SU(3) electrons at fillings 1/5, 2/3 and 11/10 of the lowest Landau level, with bare Coulomb repulsion

Electrons with three degenerate flavours on the infinite plane are confined to the lowest Landau level, with ν particles per flux quantum. Lengths are in magnetic lengths ℓ, and energies in e²/ℓ. The pair potential is v(r) = 1/r, with transform v̂(k) = 2π/k. We bound ε, the least interaction energy per particle less the uniform mean field, over all flavour states, in this projected model.

Bounds are rounded outwards: lower ones and their terms down, and upper ones (the trial states' energies) up. Gaps and percentages come from the printed numbers.

The guiding centres Rⱼ have a structure factor s = ⟨|Σⱼ exp(ik·Rⱼ)|²⟩/N ≥ 0, averaged over angles and without the mean density's peak. Write x = k² and [f] = ∫s f exp(−x/2) dx. A particle has on average aₘ = 2ν − 2(−1)ᵐ + [Lₘ] ≥ 0 partners of relative angular momentum m, with Laguerre's Lₘ(x). Swapping a pair's flavours gives −(−1)ᵐ, so the SU(3) generators' structure factor, also nonnegative, has moments [Lₘ]′ = 16/3 − (4/3)aₘ for even m and −16/3 + (2/3)aₘ for odd m. With U = 1/(2√x), ε = ε₀ + [U]/2, where ε₀ = −½∫U exp(−x/2) dx = −0.62666, rounded down. Since s ≥ 0, any W ≤ U has [W] ≤ [U], and any Y ≥ 0 has [Y] ≥ 0. A certificate is a W whose moment the constraints bound from below. Interval arithmetic proves each inequality for all x > 0.

ν = 1/5.
W = 0.41L₀ + 0.063L₁ = 0.473 − 0.063x ≤ U

x | 0.5 | 1 | 2.5 | 4 | 7 | 10 | 15
U | 0.7071 | 0.5000 | 0.3162 | 0.2500 | 0.1890 | 0.1581 | 0.1291
W | 0.4415 | 0.4100 | 0.3155 | 0.2210 | 0.0320 | −0.1570 | −0.4720

So [W] = 0.694 − 0.946ν + 0.41a₀ + 0.063a₁, and ε ≥ −0.62666 + 0.25240 = −0.37426.

ν = 2/3.
W = 0.289L₀ + 0.017L₁ = 0.306 − 0.017x ≤ U

x | 0.5 | 1 | 2 | 4 | 6 | 10 | 15
U | 0.7071 | 0.5000 | 0.3536 | 0.2500 | 0.2041 | 0.1581 | 0.1291
W | 0.2975 | 0.2890 | 0.2720 | 0.2380 | 0.2040 | 0.1360 | 0.0510

So [W] = 0.544 − 0.612ν + 0.289a₀ + 0.017a₁, and ε ≥ −0.6267 + 0.0680 = −0.5587.

ν = 11/10. No short certificate was found that gains much.

Upper bounds come from Hartree–Fock states with full flavours and one partly filled. Uniform occupation f of a flavour gives its particles fε₀.

State | ν = 1/5 | ν = 2/3 | ν = 11/10
uniform occupation | −0.1253 | −0.417 | −0.5753
stripes | −0.2847 (period 5.1) | −0.493 (period 4.3) | −0.5882 (period 6.8)
triangular Wigner crystal | −0.3219 | −0.507 (of holes) | −0.5913
triangular crystal of 2-particle bubbles | −0.2448 | −0.489 (of holes) | −0.5804

Optimized lower bounds follow, first from the pair constraints up to a given m, and last with one group of them left out.

Constraints | ν = 1/5 | ν = 2/3 | ν = 11/10 | Time
s ≥ 0 alone | −0.6267 | −0.627 | −0.6267 | –
m ≤ 1 | −0.3737 | −0.559 | −0.6267 | 0.05 s
m ≤ 3 | −0.3451 | −0.559 | −0.6267 | 0.06 s
m ≤ 5 | −0.3384 | −0.559 | −0.6267 | 0.07 s
m ≤ 7 | −0.3373 | −0.558 | −0.6267 | 0.09 s
m ≤ 11 | −0.3373 | −0.558 | −0.6267 | 0.1 s
m ≤ 15 | −0.3372 | −0.558 | −0.6267 | 0.2 s
m ≤ 19 | −0.3371 | −0.558 | −0.6267 | 0.3 s
m ≤ 18 without aₘ ≥ 0 | −0.6267 | −0.627 | −0.6267 | –
m ≤ 19 without the flavour channel | −0.3371 | −0.558 | −0.6267 | –

With gaps relative to the best trial energy:
At ν = 1/5, −0.3371 ≤ ε ≤ −0.3219 (4.7%); at maximal polarization, the pair constraints of the one partly filled flavour give ε ≥ −0.3369.
At ν = 2/3, −0.558 ≤ ε ≤ −0.507 (10%); at maximal polarization, the pair constraints of the one partly filled flavour give ε ≥ −0.525.
At ν = 11/10, −0.6267 ≤ ε ≤ −0.5913 (6.0%); at maximal polarization, the pair constraints of the one partly filled flavour give ε ≥ −0.5918.

The first amplitudes at the relaxations' optima are uncertified, and 0 means under 0.0005. They're left out for ν = 11/10.

m | 0 | 1 | 2 | 3 | 4 | 5 | 6 | 7
pseudopotential Vₘ | 0.886 | 0.443 | 0.332 | 0.277 | 0.242 | 0.218 | 0.200 | 0.186
ν = 1/5: aₘ with pair constraints | 0 | 0 | 0 | 0 | 0 | 0 | 0 | 0
in the best trial state | 0 | 0.01 | 0 | 0.17 | 0 | 0.71 | 0 | 1.38
ν = 2/3: aₘ with pair constraints | 0 | 0 | 4.59 | 1.18 | 0 | 0 | 0 | 3.36
in the best trial state | 0 | 2.14 | 0 | 2.70 | 0 | 3.04 | 0 | 2.76